A sum of squares for two coupled anharmonic coordinates

(a) A particle in two dimensions has H = −∇² + V with V = x⁴/2 − x²y²/2 + 4y⁴ + 2y² (ħ²/2m = 1). E₀ is its lowest energy. Enclose E₀ between a sum of squares and a Gaussian.
(b) As in (a), with V = x⁴/2 − 2x²y² + 4y⁴ + 2y².

Bounds are rounded outwards (lower ones down, upper ones up). Gaps and percentages come from the rounded numbers as printed.

(a) For any real vector field W, H = ΣAᵢ†Aᵢ + U with Aᵢ = ∂ᵢ + Wᵢ and U = V + div W − |W|². So E₀ ≥ min U.

W = (x, y) has div W = 2 and |W|² = x² + y², so
  U = x⁴/2 − x²y²/2 + 4y⁴ − x² + y² + 2
    = (1/2)(x² − y²/2 − 1)² + (31/8)(y² + 2/31)² + 46/31
and E₀ ≥ 46/31 > 1.483.

W = (2x/3, 2y) has div W = 8/3 and |W|² = 4x²/9 + 4y², so
  U = x⁴/2 − x²y²/2 + 4y⁴ − 4x²/9 − 2y² + 8/3
    = (1/2)(x² − y²/2 − 4/9)² + (31/8)(y² − 80/279)² + 5648/2511
and E₀ ≥ 5648/2511 > 2.249.

Upper bound. Let ψ² be Gaussian with variances (α, β) and mean 0, so that its kinetic energy is 1/(4α) + 1/(4β). Here ⟨V⟩ = 3α²/2 − αβ/2 + 12β² + 2β. With α = 2/5 and β = 1/5, E₀ ≤ (5/8 + 5/4) + (6/25 − 1/25 + 12/25 + 2/5) = 591/200 = 2.955.

So 2.249 ≤ E₀ ≤ 2.955, a gap of 24% of the zero-point energy. Numerically (uncertified) E₀ ≈ 2.9033. On the same scale the lower bounds 1.483 and 2.249 miss it by 49% and 23%, and the upper by 1.8%.

(b) W = (x, y) has div W = 2 and |W|² = x² + y², so
  U = x⁴/2 − 2x²y² + 4y⁴ − x² + y² + 2
    = (1/2)(x² − 2y² − 1)² + 2(y² − 1/4)² + 11/8
and E₀ ≥ 11/8 > 1.37.

W = (x/2, 3y/2) has div W = 2 and |W|² = x²/4 + 9y²/4, so
  U = x⁴/2 − 2x²y² + 4y⁴ − x²/4 − y²/4 + 2
    = (1/2)(x² − 2y² − 1/4)² + 2(y² − 3/16)² + 243/128
and E₀ ≥ 243/128 > 1.89.

Upper bound. Here ⟨V⟩ = 3α²/2 − 2αβ + 12β² + 2β. With α = 2/5 and β = 1/5, E₀ ≤ (5/8 + 5/4) + (6/25 − 4/25 + 12/25 + 2/5) = 567/200 < 2.84.

So 1.89 ≤ E₀ ≤ 2.84, a gap of 35% of the zero-point energy. Numerically (uncertified) E₀ ≈ 2.739. On the same scale the lower bounds 1.37 and 1.89 miss it by 50% and 31%, and the upper by 3.7%.